Charge transfer with three strictly correlated electrons on 7 sites of a simple cubic lattice

A finite lattice model has three electrons, at most one per site. The sites are A (0,0,0), B (0,0,1), C (1,0,1), D (3,0,0), E (4,0,0), F (4,1,0), G (4,0,1). The screened pair energy 120 exp(−r/2)/r is rounded to w = 73, 42, 18, 9, 8, 7, 4, 4, 3 at squared distances r² = 1, 2, 5, 9, 10, 11, 16, 17, 18. For 0 ≤ x ≤ 0.5 the mean occupations are ρ = A 0.1 + x, B 0.2, C 0.6, D 1 − x, E 0.4, F 0.2 + x, G 0.5 − x. A plan is a mixture of configurations (lists of occupied sites) with these means, and V(x) is the least mean repulsion of any plan.

The pair energies are
   B  C  D  E  F  G
A 73 42  9  4  4  4
B    73  8  4  3  4
C       18  8  7  9
D          73 42 42
E             73 73
F                42

Lower bounds. For a potential u on the sites, let c be the least of repulsion minus summed u over the 35 configurations. Averaging over a plan gives V(x) ≥ c + Σ u_i ρ_i(x), a line of slope u_A + u_F − u_D − u_G. Each u below is optimal at the stated x, and a configuration that attains c is in brackets.
1. At x = 0, u = (1, 0, 15, 83, 104, 72, 74) has c = 55 − 158 = −103 (ADG) and Σuρ = 185.1 − 84x, so V ≥ 82.1 − 84x.
2. At x = 0.5, u = (2, 0, 14, 16, 37, 36, 7) has c = 54 − 53 = 1 (ACE) and Σuρ = 50.1 + 15x, so V ≥ 51.1 + 15x.
3. Lines 1 and 2 cross at x ≈ 0.31, where u = (1, 0, 14, 46, 67, 35, 36) has c = 54 − 82 = −28 (ACE) and Σuρ = 106.3 − 46x, so V ≥ 78.3 − 46x.
4. Lines 2 and 3 cross at x ≈ 0.45, where u = (2, 0, 14, 45, 66, 36, 36) has c = 54 − 82 = −28 (ACE) and Σuρ = 105.2 − 43x, so V ≥ 77.2 − 43x.
5. Lines 3 and 4 cross at x ≈ 0.37, where u = (2, 0, 14, 46, 67, 36, 36) has c = 54 − 83 = −29 (ACE) and Σuρ = 106.6 − 44x, so V ≥ 77.6 − 44x.

Upper bounds. At both ends, and wherever the highest line changes, a plan attains it:
x = 0: 0.4 CDE + 0.2 BDG + 0.1 ADG + 0.1 CDF + 0.1 CDG + 0.1 DFG costs 0.4·99 + 0.2·54 + 0.1·55 + 0.1·67 + 0.1·69 + 0.1·126 = 82.1.
Lines 1 and 3, x = 3.8/38 = 0.1: 0.3 CDE + 0.2 ADG + 0.2 BDG + 0.2 CDF + 0.1 CEF costs 0.3·99 + 0.2·55 + 0.2·54 + 0.2·67 + 0.1·88 = 73.7.
Lines 3 and 5, x = 0.7/2 = 0.35: 0.25 ACE + 0.25 CDF + 0.2 BDF + 0.15 ADG + 0.1 CEF + 0.05 ADE costs 0.25·54 + 0.25·67 + 0.2·53 + 0.15·55 + 0.1·88 + 0.05·86 = 62.2.
Lines 5 and 4, x = 0.4: 0.3 ACE + 0.2 BDF + 0.2 CDF + 0.1 ADF + 0.1 ADG + 0.1 CEF costs 0.3·54 + 0.2·53 + 0.2·67 + 0.1·55 + 0.1·55 + 0.1·88 = 60.
Lines 4 and 2, x = 26.1/58 = 0.45: 0.35 ACE + 0.2 ADF + 0.2 BDF + 0.15 CDF + 0.05 CEF + 0.05 CFG costs 0.35·54 + 0.2·55 + 0.2·53 + 0.15·67 + 0.05·88 + 0.05·58 = 57.85.
x = 0.5: 0.3 ACE + 0.2 ADF + 0.2 BDF + 0.1 ACF + 0.1 CDF + 0.1 CEF costs 0.3·54 + 0.2·55 + 0.2·53 + 0.1·53 + 0.1·67 + 0.1·88 = 58.6.
Mixing neighbouring plans attains it in between, so V is exact throughout. Its greatest sag below its end-to-end chord is 3.7, and relative to that the largest gap was 219% with 2 lines, 6.4% with 3 and 0.90% with 4.

At a kink two potentials are optimal, so their difference stops a combination of counts n from fluctuating:
x | slope | in every optimal plan
0.1 | −84 → −46 | 37n(AB) + 36n(C) − n(G) = 36, and also n(CG) = 1
0.35 | −46 → −44 | n(AF) = 1
0.4 | −44 → −43 | n(DE) = 1
0.45 | −43 → 15 | n(DEG) = 1
For any bias b between −43 and 15, V(x) − bx is least at x = 0.45.